Laser alignment of singlet SiI₂ at 2 GW/cm²

Treat singlet SiI₂ as a rigid rotor with polarizabilities 22.75, 14.99 and 11.4 Å³ along its principal axes of inertia a, b and c (B3LYP/def2-TZVPPD), in a linearly polarized, nonresonant laser. With no angular momentum about the polarization, a state is a function of the polarization's direction n = (x, y, z) in that frame. In GHz, with L = −i n×∇ on the unit sphere, rounded rotational constants, a coupling of 0.3163 per Å³·GW/cm² and an isotropic shift dropped,

H = 8.45 L_x² + 0.512 L_y² + 0.482 L_z² − 7.18x² − 2.27y².

Ignoring nuclear spin, bound the ground level E, the distance δ to the lowest level that is odd under n → −n, and the alignment ⟨x²⟩. All claims are about this model, not about experiment.

Bounds, including derived ones, are rounded outwards (lower ones down, upper ones up). Percentages come from the printed numbers.

Write X = x², Y = y² and Z = z², so that X + Y + Z = 1. Since ‖(iL_x − w·yz)ψ‖² ≥ 0, L_x² ≥ w(Z − Y) − w²YZ for any real w, and cyclically for the other axes. The choices w = (−0.103, 2.9, −2.797) give

8.45 L_x² ≥ −0.87035(Z − Y) − 0.08964605YZ,
0.512 L_y² ≥ 1.4848(X − Z) − 4.30592ZX,
0.482 L_z² ≥ −1.348154(Y − X) − 3.770786738XY,

so H ≥ U ≈ −4.347X − 2.7478Y − 2.3552Z − 0.0896YZ − 4.3059ZX − 3.7708XY. A quadratic on a triangle is lowest at a corner, or at a stationary point of an edge or of the inside. The corners give −4.3470, −2.7478 and −2.3552, and the stationary points −4.6579 at (0.731, 0, 0.269), −4.6597 at (0.712, 0.288, 0) and −4.6603 at (0.718, 0.19, 0.093). Hence E ≥ −4.661, where the potential alone gives −7.18.

The table shows what each square is worth, with the other w's optimized again. If the w's add to zero, U is the local energy of the exponential of a quadratic form, as in Barta's method. Slack is the distance to the best upper bound below, −4.3268749091, relative to the zero-point energy 2.85.

choice | bound | slack
all three free | −4.661 | 12%
sum zero: (−0.103, 2.9, −2.797) | −4.661 | 12%
without 8.45 L_x² | −4.683 | 12%
without 0.512 L_y² | −5.312 | 35%
without 0.482 L_z² | −5.274 | 33%

Here the third free parameter gains almost nothing over Barta's form.

From above, |x|² has ⟨x²⟩ = 5/7 and energy 0.994·4/3 − 7.18·5/7 − 2.27/7, so E ≤ −4.127, too high by 7.0% of the zero-point energy. To converge, keep the spherical harmonics of one parity up to degree J (Ritz's upper bound), and among the rest replace the potential by −7.18. That lowers H and leaves only degree J + 2 coupled, while higher degrees lie above 0.482(J + 4)(J + 5) − 7.18.

J (even, odd) | E | odd level | δ | time
0, 1 | [−5.6, −3.1] | [−4.53, −3.76] | [−1.5, 1.9] | 10 ms
2, 3 | [−4.357, −4.258] | [−4.206, −4.192] | [0.05, 0.17] | 10 ms
4, 5 | [−4.32701, −4.32608] | [−4.202888, −4.202817] | [0.1231, 0.1242] | 20 ms
6, 7 | [−4.3268752, −4.3268724] | [−4.20288017, −4.20288004] | [0.123992, 0.123996] | 20 ms
8, 9 | [−4.3268749128, −4.3268749091] | [−4.2028801608, −4.2028801598] | [0.123994, 0.123995] | 30 ms

This passes the three squares at J = 2. Without the laser δ would be 0.994, so it is now 0.12 of that. E is concave in the coefficient 7.18 of −x², with slope −⟨x²⟩. It is at least −4.27902 at 7.11 and −4.3749 at 7.25, and at most −4.32687 midway. So (−4.27902 + 4.32687)/0.07 ≤ ⟨x²⟩ ≤ (−4.32687 + 4.3749)/0.07, and the a axis of singlet SiI₂ has 0.6835 ≤ ⟨x²⟩ ≤ 0.6862. The last Ritz state has means (0.685, 0.16, 0.155) for (X, Y, Z), uncertified.

Gaps and ratios use the printed bounds unless stated. Intermediate decimals and uncertified values are each rounded from full precision.